Three lower bounds compared for a quartic-plus-sextic potential in two dimensions

(a) A particle in two dimensions has H = −∇² + V with V = 9r⁶ + 9r⁴ (ħ²/2m = 1). E₀ is its lowest energy. Bound E₀ by a solvable potential, by a factorization and by Temple's inequality.
(b) E₀ is its lowest energy with angular momentum ℓ = 1. The rest is as in (a).

Bounds are rounded outwards (lower ones down, upper ones up), and energy variances are rounded up. Gaps, percentages and ratios of misses come from the rounded numbers as printed.

(a) The ground state has no node, so work among radial states. Here ∇²ψ = ψ″ + ψ′/r, with weight r.

The harmonic potential V₀ = 9r² has levels eₙ = 3(4n + 2). Since
  V − V₀ + 5/3 = 9r⁶ + 9r⁴ − 9r² + 5/3 = (r² − 1/3)²(9r² + 15) ≥ 0
min–max gives E₀ ≥ 6 − 5/3 = 13/3.

For real W(r), integrating ‖ψ′ + Wψ‖² by parts gives H = A†A + U, with A = d/dr + W and U = V + div W − W², where div W = W′ + W/r (it is enough to treat ψ that vanish near r = 0). As A†A ≥ 0, E₀ ≥ inf U, and a number lies under U if the difference can be written with no negative term. With W = br³ + ar, U = (9 − b²)r⁶ + (9 − 2ab)r⁴ + (4b − a²)r² + 2a, and inf U is largest near a = 2.84 and b = 2.27. For W = 9r³/4 + 57r/20,
  div W = 9r² + 57/10 and W² = 81r⁶/16 + 513r⁴/40 + 3249r²/400
  U = 63r⁶/16 − 153r⁴/40 + 351r²/400 + 57/10
  U − 363/64 = 63r⁶/16 − 153r⁴/40 + 351r²/400 + 9/320 = (r² − 1/2)²(63r²/16 + 9/80) + 9r²/1600 ≥ 0
so E₀ ≥ 363/64 > 5.671.

Let E₁ be the next level in this sector. The harmonic potential V₀ = 25r² has levels eₙ = 5(4n + 2). Since
  V − V₀ + 41/4 = 9r⁶ + 9r⁴ − 25r² + 41/4 = (r² − 2/3)²(9r² + 20) + (r² − 7/6)² ≥ 0
min–max gives E₁ ≥ 30 − 41/4 = 79/4. If E₁ ≥ ρ, then (H − E₀)(H − ρ) ≥ 0, so a state of mean energy η < ρ and variance σ² gives Temple's bounds η − σ²/(ρ − η) ≤ E₀ ≤ η.

For ψ = (1 + 2r²)φ with φ = e^(−3r²), (H − 6)ψ = (18r⁸ + 27r⁶ − 63r⁴ + 24r² − 2)φ. Averaging over the normalized φ², ⟨rⁿ⁺²⟩/⟨rⁿ⟩ = (n + 2)/12, so ⟨r²⟩ = 1/6, ⟨r⁴⟩ = 1/18, ⟨r⁶⟩ = 1/36, ⟨r⁸⟩ = 1/54, ⟨r¹⁰⟩ = 5/324, ⟨r¹²⟩ = 5/324, ⟨r¹⁴⟩ = 35/1944 and ⟨r¹⁶⟩ = 35/1458. Then
  ‖ψ‖² = ⟨4r⁴ + 4r² + 1⟩ = 2/9 + 2/3 + 1 = 17/9
  (ψ, (H − 6)ψ) = ⟨36r¹⁰ + 72r⁸ − 99r⁶ − 15r⁴ + 20r² − 2⟩ = 5/9 + 4/3 − 11/4 − 5/6 + 10/3 − 2 = −13/36
  ‖(H − 6)ψ‖² = ⟨324r¹⁶ + 972r¹⁴ − 1539r¹² − 2538r¹⁰ + 5193r⁸ − 3132r⁶ + 828r⁴ − 96r² + 4⟩ = 70/9 + 35/2 − 95/4 − 235/6 + 577/6 − 87 + 46 − 16 + 4 = 199/36
so η = 6 + (−13/36)/(17/9) = 395/68 and σ² = (199/36)/(17/9) − (13/68)² < 2.89. Thus E₀ ≥ 395/68 − 2.89/(79/4 − 395/68) > 5.601.

So 5.671 ≤ E₀ ≤ 5.809, a gap of 2.4% of the zero-point energy. Numerically (uncertified) E₀ ≈ 5.7690. On the same scale the lower bounds 4.333, 5.671 and 5.601 miss it by 25%, 1.7% and 2.9%, and the upper by 0.69%. Here the factorization comes 0.168/0.098 ≈ 1.7 times closer than Temple's inequality.

(b) Writing ψ = re^(iθ)f(r) makes f a radial function in 4 dimensions, with ∇²f = f″ + 3f′/r and weight r³.

The harmonic potential V₀ = 16r² has levels eₙ = 4(4n + 4). Since
  V − V₀ + 14/3 = 9r⁶ + 9r⁴ − 16r² + 14/3 = (r² − 1/2)²(9r² + 141/8) + (3/8)(r² − 5/6)² ≥ 0
min–max gives E₀ ≥ 16 − 14/3 = 34/3.

For real W(r), integrating ‖f′ + Wf‖² by parts gives H = A†A + U, with A = d/dr + W and U = V + div W − W², where div W = W′ + 3W/r (it is enough to treat f that vanish near r = 0). With W = br³ + ar, U = (9 − b²)r⁶ + (9 − 2ab)r⁴ + (6b − a²)r² + 4a, and inf U is largest near a = 3.35 and b = 2.16. For W = 11r³/5 + 67r/20,
  div W = 66r²/5 + 67/5 and W² = 121r⁶/25 + 737r⁴/50 + 4489r²/400
  U = 104r⁶/25 − 287r⁴/50 + 791r²/400 + 67/5
  U − 107/8 = 104r⁶/25 − 287r⁴/50 + 791r²/400 + 1/40 = (r² − 7/10)²(104r²/25 + 5/98) + 202r⁴/6125 + 737r²/70000 ≥ 0
so E₀ ≥ 107/8 > 13.37.

The harmonic potential V₀ = 25r² has levels eₙ = 5(4n + 4). Since
  V − V₀ + 41/4 = 9r⁶ + 9r⁴ − 25r² + 41/4 = (r² − 2/3)²(9r² + 20) + (r² − 7/6)² ≥ 0
min–max gives E₁ ≥ 40 − 41/4 = 119/4.

For f = φ = e^(−5r²/2), (H − 20)f = (9r⁶ + 9r⁴ − 25r²)φ. Averaging over the normalized φ², ⟨rⁿ⁺²⟩/⟨rⁿ⟩ = (n + 4)/10, so ⟨r²⟩ = 2/5, ⟨r⁴⟩ = 6/25, ⟨r⁶⟩ = 24/125, ⟨r⁸⟩ = 24/125, ⟨r¹⁰⟩ = 144/625 and ⟨r¹²⟩ = 1008/3125. Then
  (f, (H − 20)f) = ⟨9r⁶ + 9r⁴ − 25r²⟩ = 216/125 + 54/25 − 10 = −764/125
  ‖(H − 20)f‖² = ⟨81r¹² + 162r¹⁰ − 369r⁸ − 450r⁶ + 625r⁴⟩ = 81648/3125 + 23328/625 − 8856/125 − 432/5 + 150 = 175638/3125
so η = 20 − 764/125 = 1736/125 and σ² = 175638/3125 − (764/125)² < 18.9. Thus E₀ ≥ 1736/125 − 18.9/(119/4 − 1736/125) > 12.69.

So 13.37 ≤ E₀ ≤ 13.89, a gap of 3.8% of the height above the bottom of the well. Numerically (uncertified) E₀ ≈ 13.575. On the same scale the lower bounds 11.33, 13.37 and 12.69 miss it by 17%, 1.5% and 6.5%, and the upper by 2.3%. Here the factorization comes 0.885/0.205 ≈ 4.3 times closer than Temple's inequality.